A trapped electron with 40 nuclei, in a field

An electron spin 1/2 has H = 200 Sᶻ + Σ A S·I (model values, MHz) with 8 × ³⁹K (I = 3/2, A = 12), 8 × ²³Na (I = 3/2, A = 10) and 24 × ¹⁹F (I = 1/2, A = 6). Bound the lowest energy E at M = Sᶻ + Σ Iᶻ = −51/2, −1/2 and 37/2.

Bounds are rounded outwards (lower ones down, upper ones up), and the pieces' minima and the coefficients in Hψ/ψ are rounded down. Gains and percentages come from the printed bounds.

A star of bonds has no sign problem, so by Perron–Frobenius each group's total spin K is maximal in the lowest state, K = (12, 12, 12). Give each a piece A S·K + βSᶻ − μm, with m = Sᶻ + Kᶻ. These sum to H − μM if Σβ = 200 + 2μ, and then E ≥ μM + the sum of their minima. Their lower Breit–Rabi levels are −A/4 − μm − ½√(A²(K+½)² + 2Aβm + β²), or AK/2 ± β/2 − μm in the stretched states m = ±(K+½). With μ = 0, β = (86, 71, 43) gives E ≥ −118.793 − 98.672 − 59.397 = −276.862 at every M.

Barta's bound is E ≥ min Hψ/ψ for any ψ > 0, with the off-diagonal elements made negative. View a group as 2K qubits with n up, and take ψ = Π zⁿ. To the diagonal energy, flip-flops add −Σ|A|z(2K − n)/2 with the electron up, and −Σ|A|n/(2z) with it down.

M = −51/2. The basis state Sᶻ = 1/2, Kᶻ = (−12, −12, −2) gives E ≤ (200 − 12×12 − 10×12 − 6×2)/2 = −38. With μ = −3.5 the minima are:
  A = 12, β = 72, at m = −15/2: −3 − 26.25 − ½√(150² − 12960 + 72²) ≥ −89.922
  A = 10, β = 68, at m = −15/2: −2.5 − 26.25 − ½√(125² − 10200 + 68²) ≥ −78.873
  A = 6, β = 53, at m = −19/2: −1.5 − 33.25 − ½√(75² − 6042 + 53²) ≥ −59.205
So E ≥ −89.922 − 78.873 − 59.205 + 89.25 = −138.75. With z = (0.44, 0.34, 0.18), Hψ/ψ is at least:
  electron up, Σn = 10: −185.12 + 8.64n₁ + 6.7n₂ + 3.54n₃, least at (0, 0, 10): −149.72
  electron down, Σn = 11: 68 − 19.637n₁ − 19.706n₂ − 19.667n₃, least at (0, 11, 0): −148.766
So E ≥ −149.72 by Barta. Diagonalizing 144 states certifies [−127.791, −127.790], with ⟨Kᶻ⟩ ≈ (−7.44, −8.17, −9.95).

M = −1/2. The basis state Sᶻ = −1/2, Kᶻ = (12, 0, −12) gives E ≤ −(200 + 12×12 − 6×12)/2 = −136. With μ = −2.3 the minima are:
  A = 12, β = 66.4, at m = 3/2: −3 + 3.45 − ½√(150² + 2390.4 + 66.4²) ≥ −85.136
  A = 10, β = 67, at m = 1/2: −2.5 + 1.15 − ½√(125² + 670 + 67²) ≥ −73.434
  A = 6, β = 62, at m = −7/2: −1.5 − 8.05 − ½√(75² − 2604 + 62²) ≥ −50.978
So E ≥ −85.136 − 73.434 − 50.978 + 1.15 = −208.398. With z = (1.6, 1.5, 1), Hψ/ψ is at least:
  electron up, Σn = 35: −550.4 + 15.6n₁ + 12.5n₂ + 6n₃, least at (0, 11, 24): −268.9
  electron down, Σn = 36: 68 − 9.75n₁ − 8.334n₂ − 6n₃, least at (24, 12, 0): −266.008
So E ≥ −268.9 by Barta. Diagonalizing 937 states certifies [−201.253, −201.252], with ⟨Kᶻ⟩ ≈ (2.18, 1.05, −3.45).

M = 37/2. The basis state Sᶻ = −1/2, Kᶻ = (12, 12, −5) gives E ≤ −(200 + 12×12 + 10×12 − 6×5)/2 = −217. With μ = −1.9 the minima are:
  A = 12, β = 60.2, at m = 13/2: −3 + 12.35 − ½√(150² + 9391.2 + 60.2²) ≥ −84.878
  A = 10, β = 63, at m = 13/2: −2.5 + 12.35 − ½√(125² + 8190 + 63²) ≥ −73.493
  A = 6, β = 73, at m = 5/2: −1.5 + 4.75 − ½√(75² + 2190 + 73²) ≥ −54.074
So E ≥ −84.878 − 73.493 − 54.074 − 35.15 = −247.595. With z = (4.06, 5.07, 9.12), Hψ/ψ is at least:
  electron up, Σn = 54: −1917.68 + 30.36n₁ + 30.35n₂ + 30.36n₃, least at (24, 24, 6): −278.48
  electron down, Σn = 55: 68 − 7.478n₁ − 5.987n₂ − 3.329n₃, least at (24, 24, 7): −278.463
So E ≥ −278.48 by Barta. Diagonalizing 361 states certifies [−241.2630, −241.2629], with ⟨Kᶻ⟩ ≈ (7.96, 7.34, 3.61).

Each bound's distance from the upper end of E's enclosure, relative to that end's gain below the basis state. The last two bounds optimize a log ψ that is quadratic in the n's:
M | gain | pieces | Barta | quadratic, lower | quadratic, upper
−51/2 | 89.79 | 12% | 24% | −127.99 (0.22%) | −127.790 (<0.01%)
−1/2 | 65.252 | 11% | 104% | −201.49 (0.36%) | −201.251 (<0.01%)
37/2 | 24.2629 | 26% | 153% | −243.93 (11%) | −241.2608 (<0.01%)